Consistent marginals for the spin-(½, 1) Heisenberg chain with single-ion anisotropy

Each cell n ∈ ℤ has spins aₙ and bₙ of lengths ½ and 1 (ħ = 1), and

H = Σₙ [aₙ·bₙ + bₙ·aₙ₊₁ − 0.5 (bᶻₙ)²].

Bound the ground-state energy per cell, e, by requiring a cluster's density matrix to look translation invariant.

Gaps and percentages come from the printed, rounded numbers, unless stated otherwise.

On the consecutive sites a₁, b₁, a₂, b₂ (written a₁…b₂), sharing each term equally among its copies gives

K = (1/2) (a₁·b₁ + a₂·b₂) + b₁·a₂ − (1/4) [(bᶻ₁)² + (bᶻ₂)²],

whose translates add up to H. The sectors of K begin at −1.825 for total Sᶻ = 0 (10 states), −2.041 for ±1 (8), −1.435 for ±2 (4) and 0.5 for ±3 (1). So e ≥ −2.041 (bounds are verified and rounded outwards). Averaged over translations, the true state has the same reduced density matrix (marginal) on a₁b₁ and a₂b₂, and minimizing ⟨K⟩ under that condition raises the bound to −1.913. To see what matters, each row below requires one more operator to have the same mean on all its copies in the cluster. Each was picked for its gain and simplicity, from up to 13 tried at that step. Any last rows that gained almost nothing are left out.

operator | copies' means in the previous optimal density matrix | e ≥ | part of the full gain so far | lost if only this row is dropped (from unrounded values)
aₙ·bₙ | −0.96, −0.46 | −1.939 | 80% | 10%
aᶻₙbᶻₙ | −0.434, −0.359 | −1.928 | 88% | 13%
(bᶻₙ)² | 0.858, 0.920 | −1.913 | 100% | 12%

The multipliers of these conditions add terms that cancel between translates. Rounded, they give the certificate

K′ = 0.3 a₁·b₁ + 0.7 a₂·b₂ + b₁·a₂ − 0.65 (bᶻ₁)² + 0.15 (bᶻ₂)² − 0.35 aᶻ₁bᶻ₁ + 0.35 aᶻ₂bᶻ₂.

On |½, 1, ½, −1⟩, |½, 1, −½, 0⟩, |½, 0, ½, 0⟩, |½, 0, −½, 1⟩, |½, −1, ½, 1⟩, |−½, 1, ½, 0⟩, |−½, 1, −½, 1⟩, |−½, 0, ½, 1⟩ the matrix is [[−0.55, 0.35√2, 0, 0, 0, 0, 0, 0], [0.35√2, −1.175, 0.5√2, 0, 0, 0, 0, 0], [0, 0.5√2, 0, 0.35√2, 0, 0.15√2, 0, 0], [0, 0, 0.35√2, −0.375, 0.5√2, 0, 0.15√2, 0], [0, 0, 0, 0.5√2, −0.45, 0, 0, 0.15√2], [0, 0, 0.15√2, 0, 0, −0.125, 0.35√2, 0], [0, 0, 0, 0.15√2, 0, 0.35√2, −1.5, 0.5√2], [0, 0, 0, 0, 0.15√2, 0, 0.5√2, 0.675]]. The sectors of K′ begin at −1.865 for total Sᶻ = 0, −1.91302 for ±1, −1.889 for ±2 and 0.5 for ±3. So e ≥ −1.914. The last row's −1.913 uses the multipliers before rounding, in a separate certificate.

On b₁…b₃, equal shares give −1.9221, and equal marginals on b₁a₂b₂ and b₂a₃b₃ give −1.8895.

operator | copies' means in the previous optimal density matrix | e ≥ | part of the full gain so far | lost if only this row is dropped (from unrounded values)
(bᶻₙ)² | 0.912, 0.874, 0.912 | −1.9190 | 10% | 59%
aₙ·bₙ | −0.67, −0.80 | −1.8980 | 74% | 69%
{aₙ₊₁·bₙ, bₙ·bₙ₊₁} (anticommutator) | −1.43, −1.32 | −1.8940 | 86% | 4%
bᶻₙaᶻₙ₊₁(bᶻₙ₊₁)² | −0.362, −0.377 | −1.8917 | 93% | 4%
(bₙ·bₙ₊₁)² | 1.001, 1.006 | −1.8908 | 96% | 0.4%
(bᶻₙ)²aᶻₙ₊₁bᶻₙ₊₁ | −0.368, −0.364 | −1.8907 | 96% | 0.5%

Rounded, the multipliers of these conditions give

K″ = 0.75 a₂·b₂ + 0.25 a₃·b₃ + 0.5 b₁·a₂ + 0.5 b₂·a₃ + 0.1 (bᶻ₁)² − 0.55 (bᶻ₂)² − 0.05 (bᶻ₃)² − 0.05 {a₂·b₁, b₁·b₂} + 0.05 {a₃·b₂, b₂·b₃} + 0.3 bᶻ₁aᶻ₂(bᶻ₂)² − 0.3 bᶻ₂aᶻ₃(bᶻ₃)² − 0.25 (b₁·b₂)² + 0.25 (b₂·b₃)² − 0.1 (bᶻ₁)²aᶻ₂bᶻ₂ + 0.1 (bᶻ₂)²aᶻ₃bᶻ₃.

The lowest sectors of K″ begin at −1.885 for total Sᶻ = 0, −1.881 for ±1 and −1.89125 for ±2. So e ≥ −1.8913. The last row's −1.8907 uses the multipliers before rounding, and the full −1.8895 uses all the conditions, in separate certificates.

Matrix-product states of bond dimension χ give e ≤ −1.8787 (χ = 2), −1.88176 (χ = 4) and −1.88184 (χ = 8 to 32). The best product state found has −1.50000, so the correlation energy is about 0.38184. The table's three lower bounds impose no condition, equal means for the terms of H, and equal marginals. The gap from the third to −1.88184 is given relative to the correlation energy.

best cluster tried of each length | states | no condition | terms of H | marginals | gap | time
b₁a₂b₂ | 18 | −1.954 | −1.954 | −1.954 | 19% | 0.04 s
a₁…b₂ | 36 | −2.041 | −1.930 | −1.913 | 8.2% | 0.06 s
b₁…b₃ | 108 | −1.9221 | −1.898 | −1.8895 | 2.0% | 0.1 s
a₁…b₃ | 216 | −1.976 | −1.895 | −1.8856 | 0.98% | 0.2 s
b₁…b₄ | 648 | −1.910 | −1.8866 | −1.88249 | 0.17% | 2 s

Hence −1.88249 ≤ e ≤ −1.88184. The lower bound comes from the marginals on b₁…b₄, by a separate certificate that is not printed. On b₁…b₄, operators outside H close 86% of the gap left at −1.8866.

uncertified mean | optimum on 4 spins | on 7 | trial state
aₙ·bₙ | −0.736 | −0.723 | −0.722
bₙ·aₙ₊₁ | −0.748 | −0.723 | −0.722
(bᶻₙ)² | 0.857 | 0.875 | 0.876
aᶻₙbᶻₙ | −0.349 | −0.366 | −0.367

The optimum has entropy 1.17 bits on a₁…b₂ but 1.64 on a₁b₁, a drop that no translation-invariant state can have. On b₁…b₄ the drop is 0.18 bits.

With coefficient g on O = (bᶻₙ)², equal marginals within a₁…b₃ and freshly optimized trial states with χ ≤ 16 give:

g | e ≥ | e ≤ | product state | gap | ⟨O⟩ at the optimum | in the trial state
−0.25 | −1.6708 | −1.6651 | −1.2500 | 1.4% | 0.847 | 0.856
−0.5 | −1.8856 | −1.88184 | −1.50000 | 0.98% | 0.871 | 0.876
−0.75 | −2.1057 | −2.1030 | −1.7500 | 0.76% | 0.889 | 0.893
−1 | −2.3298 | −2.3279 | −2.0000 | 0.58% | 0.904 | 0.906
−1.5 | −2.78731 | −2.78635 | −2.50000 | 0.34% | 0.925 | 0.927